Is there a gap in a four-state chain with the moves 10 ↔ 30 and 22 ↔ 32?

Each site of an infinite chain has the states |0⟩, |1⟩, |2⟩, |3⟩, and H = Σhᵢ, where hᵢ acts on 2 consecutive sites as 2P₁ + 3P₂ + P₃, with orthogonal projectors on
P₁: |10⟩ − 2|30⟩
P₂: |22⟩ − 3|32⟩
P₃: |23⟩
Bound Δ, the infimum of the positive spectrum over all finite defects and domain walls between zero-energy states.

All bounds are rounded outwards (lower ones down, upper ones up). The percentage width comes from the printed bounds.

The moves conserve the count N(1) + N(2) + N(3). Up to period 3, the repeating patterns on which no term acts are 0, 1, 3, 02, 12, 13, 002, 012, 112, 113 and 133.

Upper bounds. H maps a finite defect in such patterns only to other shapes and positions of it, and any positive level among these is at least Δ. A search of thousands of defects for low levels gave these examples:
- …111 000… and …111 3 000… form a closed class, which stays in place. On it 5H = [[2,−4], [−4,8]]. Here there is 1 zero mode, and the next level is 2.
- …000 21 000… and …000 23 000… form a closed class, which stays in place. On it 5H = [[2,−4], [−4,13]]. Here the lowest level is (15 − √185)/10 ≤ 0.1399.
- …000 222 000…, …000 322 000…, …000 232 000… and …000 332 000… form a closed class, which stays in place. On it 10H = [[6,−9,−9,0], [−9,30,0,−9], [−9,0,37,0], [0,−9,0,27]]. Here the lowest level is at most 0.0682706, a root of 1000x⁴ − 10000x³ + 32400x² − 34200x + 2187.

On 3 sites, h₁+h₂ splits the strings on which it acts into connected classes:
010 030 (and 6 more with this spectrum): [[2,−4], [−4,8]]/5, eigenvalues 0, 2
022 032 (and 3 more with this spectrum): [[3,−9], [−9,27]]/10, eigenvalues 0, 3
023 (and 3 more with this spectrum): 1
210 230: [[2,−4], [−4,13]]/5, characteristic polynomial 5x² − 15x + 2, eigenvalues (15 − √185)/10, (15 + √185)/10
222 232 322 332: [[6,−9,−9,0], [−9,37,0,0], [−9,0,30,−9], [0,0,−9,27]]/10, characteristic polynomial 1000x⁴ − 10000x³ + 32400x² − 34200x + 2187, eigenvalues 0.0683, 2.09, 3.74, 4.11
223 323: [[13,−9], [−9,37]]/10, eigenvalues 1, 4

Lower bounds. Let εₘ be the least nonzero level of m consecutive terms with open ends. Terms more than 1 apart commute, so their products are ≥ 0, and ‖h‖ ≤ 3. Squaring the block and adding its translates, as Knabe did, then gives Δ ≥ (mεₘ − 3)/(m − 1), which no length below makes positive. More flexibly, a semidefinite program makes Σᵢⱼhᵢhⱼ/(m − |i − j|) − γΣhᵢ/m + Y⊗1 − 1⊗Y ≥ 0 on the block, where Y acts on the excited states of m − 1 terms, within each class of strings that they connect. Over all translates Y cancels and only distant products are missing, so H² ≥ γH and Δ ≥ γ.
m | largest matrix | εₘ ≥ | in the class of | unknowns in Y | γ | seconds
2 | 4 | 0.0682 | 222 | 3 | fails (≈ −0.19) | 0.03
3 | 8 | 0.0682 | 0222 | 31 | 0.0682705 | 0.3
4 | 16 | 0.0682 | 00222 | – | not run | 0.05
5 | 32 | 0.0682 | 000222 | – | not run | 0.2

What mattered at m = 3. Each version of that inequality is limited by a worst block state (uncertified), whose products at distance 0, 1, … add up to about the best γ, in units of its energy. With Y = 0 it has 34, 50, 16% of its energy on successive terms (averaged over degenerate states), whereas Y forces equal shares.
version | % of its energy in the leading parts of h | products by distance | γ
Y = 0 | P₃: 68, P₂: 32 | 1.644, −2.324, ≈0 | none
no products beyond distance 1 | P₃: 75, P₂: 25 | 1.4917, −1.4235 | 0.0682705
full | P₃: 75, P₂: 25 | 1.4917, −1.4235, ≈0 | 0.0682705

So 0.0682705 ≤ Δ ≤ 0.0682706, a width of under 0.001% of the upper bound.